Densest packings on the stacked kagome lattice that avoid given separations

The infinite stacked kagome lattice consists of the integer points (x, y, z) with x and y not both even, with metric R² = x² + xy + y² + z². Each site has an occupation n = 0 or 1. Pairs fall into symmetry classes, and no two particles may form a pair of an excluded class.

class | R² | example | pairs per site
1 | 1 | (1,0,0) to (0,1,0), Δz = 0 | 2
1′ | 1 | (1,0,0) to (1,0,1), Δz = ±1 | 1
2 | 2 | (0,1,0) to (1,0,1) | 4
3 | 3 | (−1,0,0) to (0,1,0) | 2
4 | 4 | (−1,0,0) to (0,1,1), Δz = ±1 | 4
4′ | 4 | (0,1,0) to (2,1,0), ends share 1 class-1 neighbour | 2
4″ | 4 | (1,0,0) to (1,0,2), Δz = ±2 | 1
4‴ | 4 | (−1,0,0) to (1,0,0) | 1

Bound the greatest density θ of this hard-core gas, over all configurations, when the excluded classes are {1, 1′, 2, 3, 4}, {1, 1′, 2, 3, 4, 4′}, {1, 1′, 2, 3, 4, 4′, 4″} or {1, 1′, 2, 3, 4, 4′, 4″, 4‴}.

An inequality that holds in every state of a small cluster can be averaged over all the cluster's symmetry images. That makes it a linear constraint on θ = ⟨n⟩ and on each class's P = ⟨nᵢnⱼ⟩ in any configuration, periodic or not. Below, a, b, c, … are the values on a cluster's sites, in order, and brackets give the classes of their pairs.

Excluding {1, 1′, 2, 3, 4}.
On the pair a (1,0,0), b (0,1,0) [excluded], ⟨(1−a)(1−b)⟩ = 1 − 2θ ≥ 0. Hence θ ≤ 1/2.
On the equilateral triangle a (1,0,0), b (0,1,0), c (1,1,0) [all pairs excluded], only one particle fits, so 1 − 3θ ≥ 0. Hence θ ≤ 1/3.
On a (1,0,0), b (0,1,0), c (1,1,0), d (1,0,1), e (0,1,1), f (1,1,1) [all pairs excluded], only one particle fits, so 1 − 6θ ≥ 0. Hence θ ≤ 1/6.
With particles only at (1,1,0), with periods (2,0,0), (0,2,0), (0,0,2) (6-site cell, space group Cmmm), θ = 1/6 is attained.

Excluding {1, 1′, 2, 3, 4, 4′}. The bound θ ≤ 1/6 still holds.
With particles only where y + 2z ≡ 0 mod 4 (6-site cell, space group Immm), θ = 1/6 is attained.

Excluding {1, 1′, 2, 3, 4, 4′, 4″}.
On a (2,−1,0), b (3,−1,0), c (1,0,0), d (3,0,0), e (0,1,0), f (1,1,0), g (2,1,0), k (1,2,0), l (1,−1,1), m (1,0,1), o (0,1,1), p (1,1,1), r (2,1,1), s (3,1,1), t (1,2,1), u (2,−1,2), v (3,−1,2), w (1,0,2), β (3,0,2), γ (0,1,2), ζ (1,1,2), η (2,1,2), κ (1,2,2), add these lines, whose means follow the arrows:
  2(b + v) − 3(c + e + g + k + o + t + w + γ + η + κ) − 4(f + ζ) − 5(m + r) − 6p → −50θ
  cζ + eζ + fw + fγ + fη + fκ + gζ + kζ − 2(av + bu + bβ + dv) → 0, in a further class 5, with R² = 5
  2(er + km + mκ + rγ) − 2(bl + bs + lv + sv) → 0, in a further class 5′, with R² = 5
Over 389 allowed states the least sum is −6, so 3 − 25θ ≥ 0. Hence θ ≤ 3/25.
With particles only where 2x + y + 2z ≡ 0 mod 6 (9-site cell, space group C2/m), θ = 1/9, which is 2/225 short.

Excluding {1, 1′, 2, 3, 4, 4′, 4″, 4‴}.
On (1,0,0), (−1,0,1), (1,0,2) [ac excluded; ab, bc in a further class 5″, with R² = 5], the integer N = a−b+c has ⟨N⟩ = θ and ⟨N²⟩ = 3θ − 4P₅″, so N(N−1) ≥ 0 gives θ − 2P₅″ ≥ 0. On a (0,−1,0), b (1,−1,0), c (−1,0,0), d (1,0,0), e (−1,1,0), f (0,1,0), g (0,−1,1), k (1,−1,1), l (−1,0,1), m (1,0,1), o (−1,1,1), p (0,1,1) [60 pairs excluded; ap, bo, cm, dl, ek, fg in 5″], N = a+b+c+d+e+f+g+k+l+m+o+p has ⟨N⟩ = 12θ and ⟨N²⟩ = 12θ + 12P₅″, so (N−1)(N−2) ≥ 0 gives 1 − 12θ + 6P₅″ ≥ 0. Adding these two with weights 3 and 1 cancels P₅″ and leaves 1 − 9θ ≥ 0. Hence θ ≤ 1/9.
With the same packing, θ = 1/9 is attained.

excluded classes | sites in the largest cluster that the bound uses | upper bound | packing's density | gap relative to that density
{1, 1′, 2, 3, 4} | 6 | 1/6 | 1/6 | 0
{1, 1′, 2, 3, 4, 4′} | 6 | 1/6 | 1/6 | 0
{1, 1′, 2, 3, 4, 4′, 4″} | 23 | 3/25 | 1/9 | 8.0%
{1, 1′, 2, 3, 4, 4′, 4″, 4‴} | 12 | 1/9 | 1/9 | 0